The best shape of cluster for the spinless t–V model on the edge-centred cubic lattice at n = 1/2

Spinless fermions move on an infinite three-dimensional lattice with sites A, B, C and D in each cell. Each cell's bonds, with the far end's cell offset in brackets, are A–B, A–C, A–D, B–A(1,0,0), C–A(0,1,0), D–A(0,0,1). Coordination numbers are 6 for A, and 2 for B, C and D.

  H = Σ_bonds [−t T_ij + V q_i q_j],

with T_ij = c†_i c_j + h.c. and q_i = n_i − ½. Here t = 1 and V = 1. There are n = 1/2 fermions per site, or 2 per cell, and e is the ground-state energy per site.

Which of these clusters of eight sites gives the highest lower bound on e? Sites are named by position, so B100 is site B of cell (1,0,0).
  (a) A000 B000 C000 A001 B001 A100 D100 A101
  (b) A000 B000 C000 D000 A001 B001 A010 A100
  (c) A000 B000 C000 D000 A001 B001 A100 A101
  (d) A000 B000 C000 D000 A001 B001 C001 A010
  (e) A001 B001 C001 D010 A011 B011 D011 A101
  (f) B010 B011 C100 A110 B110 D110 A111 B111
  (g) A011 B011 C011 C101 D110 A111 C111 D111
  (h) A011 B011 C101 D110 A111 B111 C111 D111
  (i) A000 B000 C000 A010 B010 A100 C100 A110

Bounds are rounded outwards (lower ones down, upper ones up). Gaps come from the printed numbers.

Averaging a ground state over the lattice's symmetries keeps its energy and gives equivalent terms equal means. The equivalent sites are B ~ C ~ D. So if a cluster operator h has the same total coefficient, for each type of term, as one cell of H, then 4e = ⟨h⟩, which is at least the lowest level λ of h over all sectors of particle number. Particle–hole symmetry makes a chemical potential unnecessary. A cluster's means refer to the lowest state of h, or to a mixture if there are several. A cell has six bonds, so with the sites numbered as listed, equal weights are:
cluster | bonds | shape | weight of a bond | of a site (A, B)
(a) | 12 13 26 45 58 67 78 | path | 6/7 | 1/4, 3/4
(b) | 12 13 14 28 37 45 56 | tree | 6/7 | 1/4, 3/4
(c) | 12 13 14 27 45 56 68 | tree | 6/7 | 1/4, 3/4
(d) | 12 13 14 38 45 56 57 | tree | 6/7 | 1/3, 3/5
(e) | 12 13 28 35 45 56 57 | tree | 6/7 | 1/3, 3/5
(f) | 14 27 34 45 46 67 78 | tree | 6/7 | 1/2, 1/2
(g) | 12 13 26 46 56 67 68 | tree | 6/7 | 1/2, 1/2
(h) | 12 25 35 45 56 57 58 | tree | 6/7 | 1/2, 1/2
(i) | 12 13 26 34 45 58 67 78 | 8-ring | 3/4 | 1/4, 3/4

Upper bounds come from trial states. Uncorrelated sites, filled at random, have energy 0. A Hartree–Fock state in a doubled cell (densities that differ by up to 0.74 on equivalent sites) gives e ≤ −0.6791. Separate rods holding 5/6 of the bonds, in matrix-product states of bond dimension 50, give e ≤ −0.6295. A gap is the distance from a lower bound to −0.6791, relative to the energy 0.6791 gained over the uncorrelated sites.

N lists the particle numbers in one optimal mixture, with uncertified probabilities.
cluster | equal weights | optimized weights | gap | N | seconds
(a) | −1.2186 | −1.1577 | 70% | 4 | 0.2
(b) | −1.2122 | −1.0175 | 50% | 3 (0.09), 4 (0.82), 5 (0.09) | 0.3
(c) | −1.2083 | −1.0185 | 50% | 3 (0.126), 4 (0.738), 5 (0.127), others (0.009) | 0.3
(d) | −1.0888 | −0.9965 | 47% | 2 (0.09), 3 (0.41), 5 (0.41), 6 (0.09) | 0.1
(e) | −1.0580 | −0.8891 | 31% | 2 (0.226), 3 (0.274), 5 (0.274), 6 (0.225), others (0.001) | 0.1
(f) | −0.9383 | −0.8891 | 31% | 2 (0.448), 3 (0.037), 4 (0.021), 5 (0.037), 6 (0.449), others (0.008) | 0.1
(g) | −0.9230 | −0.8050 | 19% | 1 (0.05), 2 (0.41), 3 (0.04), 5 (0.04), 6 (0.41), 7 (0.05) | 0.1
(h) | −0.8752 | −0.7457 | 9.8% | 1 (0.10), 2 (0.40), 6 (0.40), 7 (0.10) | <0.1
(i) | −1.0849 | −1.0849 | 60% | 4 | <0.1

Cluster (h) is best either way. More bonds do not settle it: (i) has 8, against 7 in (h). Reweighting helps (b) most, by 0.1947.

The weights of (a) round to
  h = −0.74 T_12 − 0.2 T_13 − 1.28 T_26 − 0.22 T_45 − 0.76 T_58 − 1.5 T_67 − 1.3 T_78 + 0.74 q_1 q_2 + 0.24 q_1 q_3 + 1.24 q_2 q_6 + 0.26 q_4 q_5 + 0.76 q_5 q_8 + 1.51 q_6 q_7 + 1.25 q_7 q_8.
With 0, 1, 2, … fermions the lowest levels are about 1.50, −2.07, −3.88, −4.53, −4.631, −4.53, −3.88, −2.07, 1.50. The proved minimum gives e ≥ −4.6306/4 ≥ −1.1577.

The weights of (g) round to
  h = −0.11 T_12 − 0.92 T_26 − 4.97(T_46 + T_56 + T_67 + T_68)/4 − 0.07 q_1 q_2 + 3.01 q_2 q_6 + 3.06(q_4 q_6 + q_5 q_6 + q_6 q_7 + q_6 q_8)/4.
The levels are about 1.50, −3.220, −3.220, −3.220, −3.11, −3.220, −3.220, −3.220, 1.50. The proved minimum gives e ≥ −3.2197/4 ≥ −0.8050.

For (h), h is the sum over rows of the coefficient times the average of the operators.
operators | equal share | mean at equal shares (uncertified) | optimized coefficient, rounded
T_ij, total −6:
  T_12 | 1/7 | 0.96 | −0.11
  T_25 | 1/7 | 0.24 | −0.72
  T_35, T_45, T_56, T_57, T_58 | 5/7 | 0.40 | −5.17
q_i q_j, total 6:
  q_1 q_2 | 1/7 | −0.24 | −0.06
  q_2 q_5 | 1/7 | −0.04 | 3.11
  q_3 q_5, q_4 q_5, q_5 q_6, q_5 q_7, q_5 q_8 | 5/7 | −0.13 | 2.95
The levels are about 1.50, −2.982, −2.983, −2.88, −2.83, −2.88, −2.983, −2.982, 1.50. The proved minimum gives e ≥ −2.9829/4 ≥ −0.7458. A separate certificate, not shown, has less rounded coefficients, and its own minimum over all particle numbers gives −0.7457. Equal weights let ⟨T_12⟩ exceed ⟨T_25⟩ by 0.72, and the optimum brings both to about 0.36.

The gap 0.0666 of (h) splits among the terms of H by the difference of their uncertified means:
term | coefficient per site | mean in the bound | in the best trial state | part of the gap
T_ij | −1.5 | 0.36463 | 0.38112 | −0.0247
q_i q_j | 1.5 | −0.13248 | −0.07168 | 0.0912
These approximate parts add up to 0.0665.

Two shapes can share H, each adding its own λ. Pairing (h) with (a), (b), (c), (d), (e), (f), (g) or (i) gains nothing at this precision.

Result: −0.7457 ≤ e ≤ −0.6791, a gap of 9.8%. The lower bound comes from the separate certificate for cluster (h).

With V tripled, the optimized bounds become (a) −1.6139, (b) −1.4750, (c) −1.4825, (d) −1.4613, (e) −1.3909, (f) −1.3909, (g) −1.3335, (h) −1.2967 and (i) −1.5587, so the lead is unchanged.